Klein–Gordon levels of a spinless particle in the soft-core Coulomb potential, from both sides

In the continuum in two dimensions (ħ = c = 1, unit mass), (E − V)²ψ = (1 − ∇²)ψ with V = −1.2/√(r² + 1). Bound the lowest positive E for m = 0, |m| = 1 and |m| = 2. Errors are relative to the binding energy 1 − E.

Bounds are rounded outwards (lower ones down, upper ones up). Errors come from the printed numbers.

In each sector, and for any φ(r), completing a square gives 1 − ∇² ≥ M = 1 + φ′ + (2|m| + 1)φ/r − φ². A solution needs (E − V)² ≥ M somewhere, and V ≤ 0, so E ≥ inf L with L = V + √M. From above, a trial energy E < 1 is at or above the level once ⟨(E − V)²⟩ ≥ 1 + ⟨p²⟩ in some state, so any reduced radial function u gives E ≤ ⟨V⟩ + √(1 + ⟨p²⟩ − ⟨V²⟩ + ⟨V⟩²). From a simple start, and with coefficients from convex optimization, each step adds the term that does best and can be rounded and proved in interval arithmetic, with near ties going to the shorter formula. A few of the others, picked by rank, are compared with it, using unrounded and uncertified optima. The tables give L at a few radii, the lower bound's error, and the time to round and prove it. Errors are measured from the middle of a validated node count's interval.

Take m = 0.
1. With φ = 0.6, M = 0.6/r + 0.64 and L ≥ 0.239, tightest at r ≈ 0.73.
2. Adding r/√(1 + r²) removes 91% of the error. That gain would be 99% as large with r e^(−0.5r) and 36% with r/(0.25 + r²). The constant drops out. With φ = 0.83r/√(1 + r²), M = 1 + 1.66/√(1 + r²) − 0.6889r²/(1 + r²) − 0.83r²/(1 + r²)^(3/2) and L ≥ 0.39, tightest at r ≈ 1.1.
3. Adding r/(1 + r²) removes 86% of the error. That gain would be 98% as large with r/√(4 + r²) and under 1% with e^(−r). With φ = 0.915r/√(1 + r²) − 0.126r/(1 + r²), M = 1 + 1.83/√(1 + r²) − 0.252/(1 + r²) − 0.837225r²/(1 + r²) − 0.68442r²/(1 + r²)^(3/2) + 0.236124r²/(1 + r²)² and L ≥ 0.403, tightest at r ≈ 0.95.
4. Adding r e^(−0.5r) removes 89% of the error. That gain would be 86% as large with r/(5 + r) and under 1% with e^(−r). With φ = 0.914r/√(1 + r²) − 0.143r/(1 + r²) + 0.0188r e^(−0.5r), φ′ + φ/r = 0.914(2 + r²)/(1 + r²)^(3/2) − 0.286/(1 + r²)² + 0.0094(4 − r)e^(−0.5r) and L ≥ 0.40487, tightest at r ≈ 0.34 and 1.6.
A node count gives 0.4050981 < E < 0.4050982.
step | L(0.1) | L(0.48) | L(1.1) | L(2) | L(4) | error | time
1 | 1.383 | 0.293 | 0.282 | 0.433 | 0.598 | 28% | 20 ms
2 | 0.430 | 0.411 | 0.390 | 0.409 | 0.460 | 2.5% | 30 ms
3 | 0.4055 | 0.4043 | 0.4032 | 0.4073 | 0.4146 | 0.35% | 0.1 s
4 | 0.40541 | 0.40495 | 0.40499 | 0.40499 | 0.40792 | 0.038% | 0.2 s
u = √r e^(−0.62r) has ⟨p²⟩ = 0.3844, ⟨V⟩ ≈ −0.7225 and ⟨V²⟩ ≈ 0.5941, so the root is about 1.1456 and E ≤ 0.424 (3.2%). u = √r e^(−0.909√(r² + 1.44)) has ⟨p²⟩ ≈ 0.408681096, ⟨V⟩ ≈ −0.757393767 and ⟨V²⟩ ≈ 0.630909079, so the root is about 1.162504768 and E ≤ 0.405112 (0.0023%). The Schrödinger level, near 0.4456 with its rest mass, is too high by about 6.8%.

Take |m| = 1.
1. With φ = 0.7, M = 2.1/r + 0.51 and L ≥ 0.712, tightest at r ≈ 1.9 and ∞.
2. Adding r e^(−2r) removes 71% of the error. That gain would be 78% as large with r/√(1 + r²). With φ = 0.6857 − 0.9r e^(−2r), M = 2.0571/r + 0.52981551 − 3.6e^(−2r) + 3.03426r e^(−2r) − 0.81r²e^(−4r) and L ≥ 0.7277, tightest at r ≈ 1.2 and ∞.
3. Adding e^(−2r) removes 44% of the error. That gain would be 83% as large with r/√(0.25 + r²). With φ = 0.68 − 0.8r e^(−2r) − 0.5e^(−2r), M = 2.04/r + 0.5376 − 1.5e^(−2r)/r − 1.52e^(−2r) + 2.688r e^(−2r) − 0.25e^(−4r) − 0.8r e^(−4r) − 0.64r²e^(−4r) and L ≥ 0.7305, tightest at r ≈ 2.8.
A node count gives 0.73407377 < E < 0.73407379.
step | L(0.6) | L(1.4) | L(2.6) | L(4.2) | L(7) | error | time
1 | 0.974 | 0.720 | 0.717 | 0.727 | 0.730 | 8.3% | 30 ms
2 | 0.8138 | 0.7282 | 0.7288 | 0.7328 | 0.7379 | 2.4% | 0.1 s
3 | 0.7389 | 0.7365 | 0.7307 | 0.7347 | 0.7408 | 1.3% | 0.1 s
u = r^(3/2) e^(−0.64r) has ⟨p²⟩ = 0.4096, ⟨V⟩ ≈ −0.43570 and ⟨V²⟩ ≈ 0.22681, so the root is about 1.17159 and E ≤ 0.7359 (0.69%). u = r^(3/2) e^(−0.708√(r² + 1)) has ⟨p²⟩ ≈ 0.42095293, ⟨V⟩ ≈ −0.44366609 and ⟨V²⟩ ≈ 0.23071263, so the root is about 1.17774356 and E ≤ 0.7340775 (0.0014%).

Take |m| = 2. As V ≥ −1.2/r, N = ½ + √(4 − 1.44) ≈ 2.10000 gives E ≥ N/√(N² + 1.44) ≥ 0.868 (12%).
1. With φ = 0.49, M = 2.45/r + 0.7599 and L ≥ 0.871, tightest at r ≈ 2.1 and ∞.
2. Adding e^(−0.1r) removes 92% of the error. That gain would be about as large with r/√(400 + r²). With φ = 0.473 + 0.057e^(−0.1r), M = 2.365/r + 0.776271 + 0.285e^(−0.1r)/r − 0.059622e^(−0.1r) − 0.003249e^(−0.2r) and L ≥ 0.88094, tightest at r ≈ 3.4 and 8.1.
3. Adding r e^(−2r) removes 52% of the error. That gain would be 62% as large with r/√(0.25 + r²). With φ = 0.4723 + 0.052e^(−0.1r) − 0.7r e^(−2r), M = 2.3615/r + 0.77693271 + 0.26e^(−0.1r)/r − 0.0543192e^(−0.1r) − 0.002704e^(−0.2r) − 4.2e^(−2r) + 2.06122r e^(−2r) + 0.0728r e^(−2.1r) − 0.49r²e^(−4r) and L ≥ 0.88137, tightest at r ≈ 4.5.
A node count gives 0.8817625 < E < 0.8817626.
step | L(2) | L(3.4) | L(5.5) | L(8.3) | L(10) | error | time
1 | 0.872 | 0.878 | 0.883 | 0.884 | 0.883 | 9.1% | 40 ms
2 | 0.88617 | 0.88101 | 0.88110 | 0.88094 | 0.88104 | 0.70% | 80 ms
3 | 0.88389 | 0.88173 | 0.88145 | 0.88160 | 0.88174 | 0.33% | 0.2 s
u = r^(5/2) e^(−0.5r) has ⟨p²⟩ = 1/4 = 0.25, ⟨V⟩ ≈ −0.2315342 and ⟨V²⟩ ≈ 0.0641205, so the root is about 1.1133228 and E ≤ 0.881789 (0.022%). u = r^(5/2) e^(−0.503√(r² + 0.36)) has ⟨p²⟩ ≈ 0.2487085, ⟨V⟩ ≈ −0.2310643 and ⟨V²⟩ ≈ 0.0636765, so the root is about 1.1128444 and E ≤ 0.881781 (0.016%).

Without the node counts, the best bounds above put the steps from one of these levels to the next between 0.3253 and 0.3293, and between 0.1472 and 0.1513.